Exactly solvable pieces for the SU(3) Heisenberg model on the frustrated bilayer kagome lattice, J = (2/3, 1/3, 1)

SU(3) spins, each with three colours, sit on the infinite frustrated bilayer kagome lattice. Its 2D cell has six sites (A1 to A6), and A3(−1,1) is A3 shifted by (−1,1) cells. Each cell's 27 bonds form three symmetry classes:
class 1, J₁ = 2/3: A1–A3, A1–A3(−1,1), A1–A5, A1–A5(0,1), A2–A4, A2–A4(1,−1), A2–A6, A2–A6(1,0), A3–A5, A3–A5(1,0), A4–A6, A4–A6(0,1) (in a layer, making separate nets)
class 2, J₂ = 1/3: A1–A4, A2–A3, A5–A6 (rungs, making dimers)
class 3, J₃ = 1: A1–A2, A1–A2(−1,1), A1–A6, A1–A6(0,1), A2–A5, A2–A5(1,0), A3–A4, A3–A4(1,−1), A3–A6, A3–A6(1,0), A4–A5, A4–A5(0,1) (diagonals between the layers, making a connected net)
H = Σ J Pᵢⱼ counts each bond once, and Pᵢⱼ swaps two sites' colours. Bound the ground-state energy per site, e.

Decimal bounds are rounded outwards (lower ones down, upper ones up). Gaps and percentages come from the printed numbers.

Let pₖ be the mean of ⟨P⟩ over class k. The classes have 2, 1/2 and 2 bonds per site, so e = (4/3)p₁ + (1/6)p₂ + 2p₃. An operator inequality on a small piece, averaged over its symmetry copies, constrains p₁, p₂ and p₃ in any state. Minimizing e under such constraints gives a lower bound. A piece's sites are numbered as listed. The sum C of all swaps within a set equals Σ (column − row) over the boxes of its Young diagram, which has at most three rows, and subsets' diagrams combine by the Littlewood–Richardson rule. Diagrams are given by row lengths, in the order of the C terms.

Single bonds allow −1 ≤ p₁, p₂, p₃ ≤ 1, so e ≥ −7/2, with the optimum p = (−1, −1, −1).

Stars.
(a) On the five-arm star {A1, A2, A4, A6, A6(0,1), A2(−1,1)}, P₁₂+P₁₃+P₁₄+P₁₅+P₁₆ = C(1…6) − C(2…6) has minimum −2, at [3,2,1] [3,2] (C = 0, 2) and [4,1,1] [4,1] (C = 3, 5), and next −1, for example at [2³] [2,2,1] (C = −3, −2). Its bonds 1–3 (class 2) and 1–2, 1–4, 1–5, 1–6 (class 3) give p₂ + 4p₃ ≥ −2, which the last optimum's −5 violates.
(b) On the eight-arm star {A1, A2, A3, A5, A6, A5(0,1), A6(0,1), A2(−1,1), A3(−1,1)}, P₁₂+P₁₃+P₁₄+P₁₅+P₁₆+P₁₇+P₁₈+P₁₉ = C(1…9) − C(2…9) has minimum −2, at [4,4,1] [4,4] (C = 6, 8), [5,3,1] [5,3] (C = 8, 10), [6,2,1] [6,2] (C = 12, 14) and others, and next −1. Its bonds 1–3, 1–4, 1–6, 1–9 (class 1) and 1–2, 1–5, 1–7, 1–8 (class 3) give 4p₁ + 4p₃ ≥ −2, which the last optimum's −8 violates.
By (a) and (b), e = (1/6)(p₂ + 4p₃) + (1/3)(4p₁ + 4p₃) ≥ −1/3 − 2/3 = −1, now at p = (0, 0, −1/2).

Simplices.
(c) On the tetrahedron {A1, A2, A5, A6}, P₁₂+P₁₃+P₁₄+P₂₃+P₂₄+P₃₄ = C(1…4) has minimum −2, at [2,1,1], and next 0, at [2,2]. Its bonds 1–3, 2–4 (class 1), 3–4 (class 2) and 1–2, 1–4, 2–3 (class 3) give 2p₁ + p₂ + 3p₃ ≥ −2, which the last optimum's −3/2 satisfies.
They gain nothing, as p = (0, 0, −1/2) still satisfies all 6 inequalities kept for these pieces. The others aren't listed here.

Complete multipartite pieces gain nothing, as p = (0, 0, −1/2) still satisfies all 15 inequalities kept for these pieces, which aren't listed here.

Pieces with weighted inner bonds.
(d) On the 9-site piece {A1, A2, A3, A5, A6, A5(0,1), A6(0,1), A2(−1,1), A3(−1,1)}, 2(P₁₂+P₁₃+P₁₄+P₁₅+P₁₆+P₁₇+P₁₈+P₁₉) + P₂₃+P₂₄+P₂₅+P₃₄+P₃₅+P₄₅+P₆₇+P₆₈+P₆₉+P₇₈+P₇₉+P₈₉ = 2C(1…9) − 2C(2…9) + C(6…9) + C(2…5) has minimum −4, at [3³] [3,3,2] [2,1,1] [2,1,1] (C = 0, 0, −2, −2), [4,3,2] [4,3,1] [2,2] [2,1,1] (C = 3, 4, 0, −2) and [4,4,1] [4,4] [2,2] [2,2] (C = 6, 8, 0, 0), up to swapping like groups of sites, and next −2. Its eight class-1, four class-2 and eight class-3 bonds, counted with their weights, give 12p₁ + 4p₂ + 12p₃ ≥ −4, which the last optimum's −6 violates.
The new optimum also rests on a piece of an earlier kind.
(e) On the four-arm star {A1, A2, A6, A6(0,1), A2(−1,1)}, P₁₂+P₁₃+P₁₄+P₁₅ = C(1…5) − C(2…5) has minimum −2, at [2,2,1] [2,2] (C = −2, 0) and [3,1,1] [3,1] (C = 0, 2), and next −1, at [4,1] [4] (C = 5, 6). Its four bonds of class 3 give 4p₃ ≥ −2, which the last optimum's −2 just meets.
By (e), (b) and (d), e = (1/6)(4p₃) + (5/24)(4p₁ + 4p₃) + (1/24)(12p₁ + 4p₂ + 12p₃) ≥ −1/3 − 5/12 − 1/6 = −11/12, now at p = (0, 1/2, −1/2).

Trial states give upper bounds.
A group of n sites, antisymmetrized in n colours, has P = −1 inside. Between groups of n and m sites with s colours in common, ⟨P⟩ = s/(nm).
Colour {A1, A2, A5} with 1,2,3 and {A3, A4, A6} with 1,2,3, and repeat in every cell. Then p₁ = (2 × (−1) + 10 × 1/3)/12 = 1/9, p₂ = 1/3 and p₃ = (4 × (−1) + 8 × 1/3)/12 = −1/9, so e ≤ −1/54 < −0.0185.
Random colours have e = 7/6, and the trial state gains 32/27 on that.

Each row keeps the pieces above it, except in the last column. Gaps run from the exact fractions above to the −1/54 of the trial state, relative to that gain.
pieces added | inequalities kept for these pieces (the strongest for each left side) | e ≥ | gap | e ≥ from these and single bonds
single bonds | 6 | −3.5000 | 294% | −3.5000
stars | 19 | −1.0000 | 83% | −1.0000
simplices | 6 | −1.0000 | 83% | −1.8334
complete multipartite pieces | 15 | −1.0000 | 83% | −1.1667
pieces with weighted inner bonds | 285 | −0.9167 | 76% | −1.2112
The last column also rests on:
  p₂ + 3p₃ ≥ −2, from equal weights on the square {A1, A3, A2, A6} (opposite corners first)
  8p₁ + 8p₃ ≥ −4, from equal weights on the complete bipartite graph of 2 + 8 sites {A1, A4, A2, A3, A5, A6, A5(0,1), A6(0,1), A2(−1,1), A3(−1,1)}
  −p₁ + 4p₃ ≥ −3, from weights 2 (1–2, 1–3) and −1 (2–3) on the triangle {A1, A2, A6}
  for simplices, e = (1/2)(−p₂) + (2/3)(2p₁ + p₂ + 3p₃) ≥ −1/2 − 4/3 = −11/6
  for complete multipartite pieces, e = (1/6)p₃ + (1/6)(p₂ + 3p₃) + (1/6)(8p₁ + 8p₃) ≥ −1/6 − 1/3 − 2/3 = −7/6
  for pieces with weighted inner bonds, e = (29/90)(−p₂) + (2/15)(−p₁ + 4p₃) + (11/90)(12p₁ + 4p₂ + 12p₃) ≥ −29/90 − 2/5 − 22/45 = −109/90
Of the inequalities kept in all rows together, 317 aren't printed above, as no bound in the table needs them.

So −0.9167 ≤ e ≤ −0.0185. The trial state leaves slack 14/9 in (e), 2 in (b) and 16/3 in (d). Multiplied by 1/6, 5/24 and 1/24, that is 29%, 46% and 25% of the gap of 97/108. With e ≤ −1/54, single bonds and the lettered inequalities force p₁ ≤ 0.737; −0.500 ≤ p₃ ≤ 0.655.

Varying J₁ alone also uses:
  4p₁ ≥ −2, from equal weights on the four-arm star {A1, A3, A5, A5(0,1), A3(−1,1)}
The bound is then a broken line:
J₁ | optimal p | e ≥
0 to 1/4 | (1/6, 0, −1/2) | −1 + (1/3)J₁
1/4 to 1 | (0, 1/2, −1/2) | −11/12
1 to 2 | (−1/2, 1/2, 0) | 1/12 − J₁